A lower bound worked in full for triplet PH, (4e, 4o)

The bond length is set to 1.44 Å. H is the Coulomb Hamiltonian of 4 electrons in the 4 natural orbitals of a ³A₂ CASSCF/def2-TZVP solution, with 6 inner orbitals (4 a₁, 1 b₁, 1 b₂) kept full.

Orbitals (C2v labels; main atomic weights):
1 (a₁): σ; H 1s 49%, P 3p 48%
2 (b₁), 3 (b₂): P 3pπ
4 (a₁): σ*; H 1s 48%, P 3p 42%

With E_pq = Σ_σ a†_pσ a_qσ, and leaving out the constant energy of the nuclei and inner orbitals, H = Σ h_pq E_pq + ½ Σ (pq|rs)(E_pq E_rs − δ_qr E_ps). The integrals below, rounded to whole millihartrees (mEh), define this finite model, whose lower bounds say nothing about the continuum. Those not related to them by permutation symmetry are zero.
h₁₁ = −1803, h₂₂ = −1408, h₃₃ = −1408, h₄₄ = −1172, h₁₄ = −9
(11|11) = 566, (22|22) = 418, (33|33) = 418, (44|44) = 560, (11|22) = 349, (11|33) = 349, (11|44) = 542, (22|33) = 372, (22|44) = 356, (33|44) = 356
(12|12) = 17, (13|13) = 17, (14|14) = 141, (23|23) = 23, (24|24) = 19, (34|34) = 19
(11|14) = −83, (12|24) = 14, (13|34) = 14, (14|22) = 52, (14|33) = 52, (14|44) = −95

Enclose its lowest triplet energy E by a trial state and a certificate short enough to check.

Energy bounds are rounded outwards (lower ones down, upper ones up), and floors on eigenvalues and the certificate's constant are rounded down. Gaps come from the printed energies.

The determinant Φ with occupations |2110⟩ and parallel open spins has E₀ = 2h₁₁ + h₂₂ + h₃₃ + (11|11) + 2(11|22) + 2(11|33) + (22|33) − (12|12) − (13|13) − (23|23) = −4145. These orthogonal functions have its spin:
E₄₁²Φ/2, with coupling to Φ (14|14) = 141, lies −2h₁₁ + 2h₄₄ − (11|11) + (44|44) − 2(11|22) − 2(11|33) + 2(22|44) + 2(33|44) + (12|12) + (13|13) − (24|24) − (34|34) = 1280 above it
E₂₁E₄₂Φ, with squared norm 2 and coupling to Φ −h₁₄ − (11|14) + 2(12|24) + (13|34) − (14|22) − (14|33) = 30
E₄₃E₃₁Φ, with squared norm 2 and coupling to Φ h₁₄ + (11|14) + (13|34) + (14|22) + (14|33) = 26
On Φ and these, H − E₀ has the lower triangle [0; 141, 1280; 30, −14, 1152; 26, −42, −128, 1160]. The coefficients 1, −0.11, −0.03, −0.03 give E ≤ −4145 − 17.4112/1.0157 ≤ −4162.14. Full CI, which is numerically exact, gives E ≤ −4162.144, so the correlation energy E₀ − E is 17.144 mEh.

On 4 electrons, H is a sum over pairs of K = (h + h′)/3 + v, where h and h′ act on the pair's two electrons and v is their repulsion. A triplet has on average 2 singlet and 4 triplet pairs. Each costs at least K's lowest eigenvalue for its spin (the D condition). The normalized pair 11 has 2×(−1803)/3 + 566 = −636.0, and 12 has (−1803 − 1408)/3 + 349 ± 17. Here are K's blocks, as rounded lower triangles, each with a floor on its eigenvalues that was proved by exact elimination.
Singlet 11, 14, 22, 33, 44: [−636.0; −121.6, −308.7; 17.0, 19.8, −520.7; 17.0, 19.8, 23.0, −520.7; 141.0, −138.6, 19.0, 19.0, −221.3] ≥ −699.3
Singlet 12, 24: [−704.3; 63.0, −485.0] ≥ −721.2
Singlet 13, 34: [−704.3; 63.0, −485.0] ≥ −721.2
Singlet 23: at least −543.7
Triplet 12, 24: [−738.3; −35.0, −523.0] ≥ −743.9
Triplet 13, 34: [−738.3; −35.0, −523.0] ≥ −743.9
Triplet 14: at least −590.7
Triplet 23: at least −589.7
So E ≥ −2×721.2 − 4×743.9 = −4418.0, a gap of 1492% of the correlation energy.

Holes give the Q condition. The full shell has the Fock elements F₁₁ = −1803 + 566 + 2×349 − 17 + 2×349 − 17 + 2×542 − 141 = 1068, F₂₂ = −1408 + 418 + 2×349 − 17 + 2×372 − 23 + 2×356 − 19 = 1105, F₃₃ = −1408 + 418 + 2×349 − 17 + 2×372 − 23 + 2×356 − 19 = 1105, F₄₄ = −1172 + 560 + 2×542 − 141 + 2×356 − 19 + 2×356 − 19 = 1717 and F₁₄ = −7, and the energy tr(h + F) = −796. Its 4 holes have −F for h and the same repulsion, and form 2 singlet and 4 triplet pairs.
Singlet 11, 14, 22, 33, 44: [−146.0; −114.1, −245.3; 17.0, 19.8, −318.7; 17.0, 19.8, 23.0, −318.7; 141.0, −131.1, 19.0, 19.0, −584.7] ≥ −652.3
Singlet 12, 24: [−358.3; 68.3, −565.7] ≥ −586.2
Singlet 13, 34: [−358.3; 68.3, −565.7] ≥ −586.2
Singlet 23: at least −341.7
Triplet 12, 24: [−392.3; −40.3, −603.7] ≥ −611.2
Triplet 13, 34: [−392.3; −40.3, −603.7] ≥ −611.2
Triplet 14: at least −527.4
Triplet 23: at least −387.7
So E ≥ −796 − 2×652.3 − 4×611.2 = −4545.4, a gap of 2236%.

Subtracting squares first does better. Let γ_pq = ⟨E_pq⟩ and Γ_pq,rs = Σ_στ ⟨a†_pσ a†_qτ a_sτ a_rσ⟩ = Γ_qp,sr = Γ_rs,pq in a real state, so that ⟨H⟩ = Σ h_pq γ_pq + ½ Σ (pr|qs) Γ_pq,rs. ‖B‖² is ⟨B†B⟩ summed over any spin components, P†_pq = a†_p↑a†_q↓ + a†_q↑a†_p↓ (one term if p = q), and σ_pq = a†_p σ a_q with Pauli's matrices.
s₁ = ‖P†₁₄ − 0.6P†₁₁ − 0.07P†₄₄‖² = 2.3649 − 1.36γ₁₁ − 1.0049γ₄₄ + 1.34γ₁₄ + 0.18Γ₁₁,₁₁ + Γ₁₄,₁₄ + Γ₁₄,₄₁ + 0.00245Γ₄₄,₄₄ − 1.2Γ₁₁,₁₄ + 0.042Γ₁₁,₄₄ − 0.14Γ₁₄,₄₄
s₂ = ‖E₁₁ − E₂₂ − E₃₃ + 0.83E₄₄‖² = γ₁₁ + γ₂₂ + γ₃₃ + 0.6889γ₄₄ + Γ₁₁,₁₁ − 2Γ₁₂,₁₂ − 2Γ₁₃,₁₃ + 1.66Γ₁₄,₁₄ + Γ₂₂,₂₂ + 2Γ₂₃,₂₃ − 1.66Γ₂₄,₂₄ + Γ₃₃,₃₃ − 1.66Γ₃₄,₃₄ + 0.6889Γ₄₄,₄₄
s₃ = ‖σ₁₄ − 0.11σ₄₁ − 0.04σ₂₂ − 0.04σ₃₃‖² = 0.0363γ₁₁ + 0.0048γ₂₂ + 0.0048γ₃₃ + 3γ₄₄ − 2.0242Γ₁₄,₁₄ − 1.0121Γ₁₄,₄₁ − 0.0048Γ₂₂,₂₂ − 0.0032Γ₂₃,₂₃ − 0.0064Γ₂₃,₃₂ − 0.0048Γ₃₃,₃₃ + 0.66Γ₁₁,₄₄ + 0.1424Γ₁₂,₂₄ + 0.0712Γ₁₂,₄₂ + 0.1424Γ₁₃,₃₄ + 0.0712Γ₁₃,₄₃
s₄ = ‖P†₁₁ + 0.37P†₂₂ + 0.37P†₃₃ + 0.11P†₄₄‖² = 1.2859 − γ₁₁ − 0.1369γ₂₂ − 0.1369γ₃₃ − 0.0121γ₄₄ + 0.5Γ₁₁,₁₁ + 0.06845Γ₂₂,₂₂ + 0.06845Γ₃₃,₃₃ + 0.00605Γ₄₄,₄₄ + 0.37Γ₁₁,₂₂ + 0.37Γ₁₁,₃₃ + 0.11Γ₁₁,₄₄ + 0.1369Γ₂₂,₃₃ + 0.0407Γ₂₂,₄₄ + 0.0407Γ₃₃,₄₄

In ⟨H⟩ − 186.4s₁ − 13.4s₂ − 173.2s₃ − 41.3s₄, these coefficients change:
constant: −2.3649×186.4 − 1.2859×41.3 ≥ −493.93
γ₁₁: −1803 + 1.36×186.4 − 13.4 − 0.0363×173.2 + 41.3 ≈ −1527.88
γ₂₂: −1408 − 13.4 − 0.0048×173.2 + 0.1369×41.3 ≈ −1416.58
γ₃₃: −1408 − 13.4 − 0.0048×173.2 + 0.1369×41.3 ≈ −1416.58
γ₄₄: −1172 + 1.0049×186.4 − 0.6889×13.4 − 3×173.2 + 0.0121×41.3 ≈ −1513.02
γ₁₄: −18 − 1.34×186.4 ≈ −267.78
Γ₁₁,₁₁: 283 − 0.18×186.4 − 13.4 − 0.5×41.3 ≈ 215.4
Γ₁₂,₁₂: 349 + 2×13.4 = 375.8
Γ₁₃,₁₃: 349 + 2×13.4 = 375.8
Γ₁₄,₁₄: 542 − 186.4 − 1.66×13.4 + 2.0242×173.2 ≈ 683.95
Γ₁₄,₄₁: 141 − 186.4 + 1.0121×173.2 ≈ 129.9
Γ₂₂,₂₂: 209 − 13.4 + 0.0048×173.2 − 0.06845×41.3 ≈ 193.6
Γ₂₃,₂₃: 372 − 2×13.4 + 0.0032×173.2 ≈ 345.75
Γ₂₃,₃₂: 23 + 0.0064×173.2 ≈ 24.11
Γ₂₄,₂₄: 356 + 1.66×13.4 ≈ 378.24
Γ₃₃,₃₃: 209 − 13.4 + 0.0048×173.2 − 0.06845×41.3 ≈ 193.6
Γ₃₄,₃₄: 356 + 1.66×13.4 ≈ 378.24
Γ₄₄,₄₄: 280 − 0.00245×186.4 − 0.6889×13.4 − 0.00605×41.3 ≈ 270.06
Γ₁₁,₁₄: −166 + 1.2×186.4 = 57.68
Γ₁₁,₂₂: 17 − 0.37×41.3 ≈ 1.72
Γ₁₁,₃₃: 17 − 0.37×41.3 ≈ 1.72
Γ₁₁,₄₄: 141 − 0.042×186.4 − 0.66×173.2 − 0.11×41.3 ≈ 14.32
Γ₁₂,₂₄: 28 − 0.1424×173.2 ≈ 3.34
Γ₁₂,₄₂: 104 − 0.0712×173.2 ≈ 91.67
Γ₁₃,₃₄: 28 − 0.1424×173.2 ≈ 3.34
Γ₁₃,₄₃: 104 − 0.0712×173.2 ≈ 91.67
Γ₁₄,₄₄: −190 + 0.14×186.4 ≈ −163.9
Γ₂₂,₃₃: 23 − 0.1369×41.3 ≈ 17.35
Γ₂₂,₄₄: 19 − 0.0407×41.3 ≈ 17.32
Γ₃₃,₄₄: 19 − 0.0407×41.3 ≈ 17.32
Sharing each, unrounded, among its equal moments gives new integrals, and a new K.
Singlet 11, 14, 22, 33, 44: [−587.79; −22.33, −199.79; 1.72, 19.80, −557.18; 1.72, 19.80, 17.35, −557.18; 14.32, −179.01, 17.32, 17.32, −468.55] ≥ −589.50
Singlet 12, 24: [−588.69; 2.87, −579.29] ≥ −589.50
Singlet 13, 34: [−588.69; 2.87, −579.29] ≥ −589.50
Singlet 23: at least −574.53
Triplet 12, 24: [−622.69; 0.46, −617.29] ≥ −622.73
Triplet 13, 34: [−622.69; 0.46, −617.29] ≥ −622.73
Triplet 14: at least −459.59
Triplet 23: at least −622.74
So E ≥ −493.93 − 2×589.50 − 4×622.74 = −4163.89, a gap of 10%, and with the short trial state −4163.89 ≤ E ≤ −4162.14.

What each square buys, with the weights optimized afresh each time:
square | E ≥ with those up to it | E ≥ with all but it
s₁ | −4299.8 | −4357.8
s₂ | −4220.3 | −4216.0
s₃ | −4174.2 | −4220.3
s₄ | −4163.9 | −4174.2

A semidefinite program over all squares of aa, a†a† and a†a (DQG) certifies −4162.691 (a gap of 3.2%, in 0.04 s). Adding T1 and T2′, the sums of two squares of cubic operators whose three-electron terms cancel, gives −4162.145 (exact but for rounding).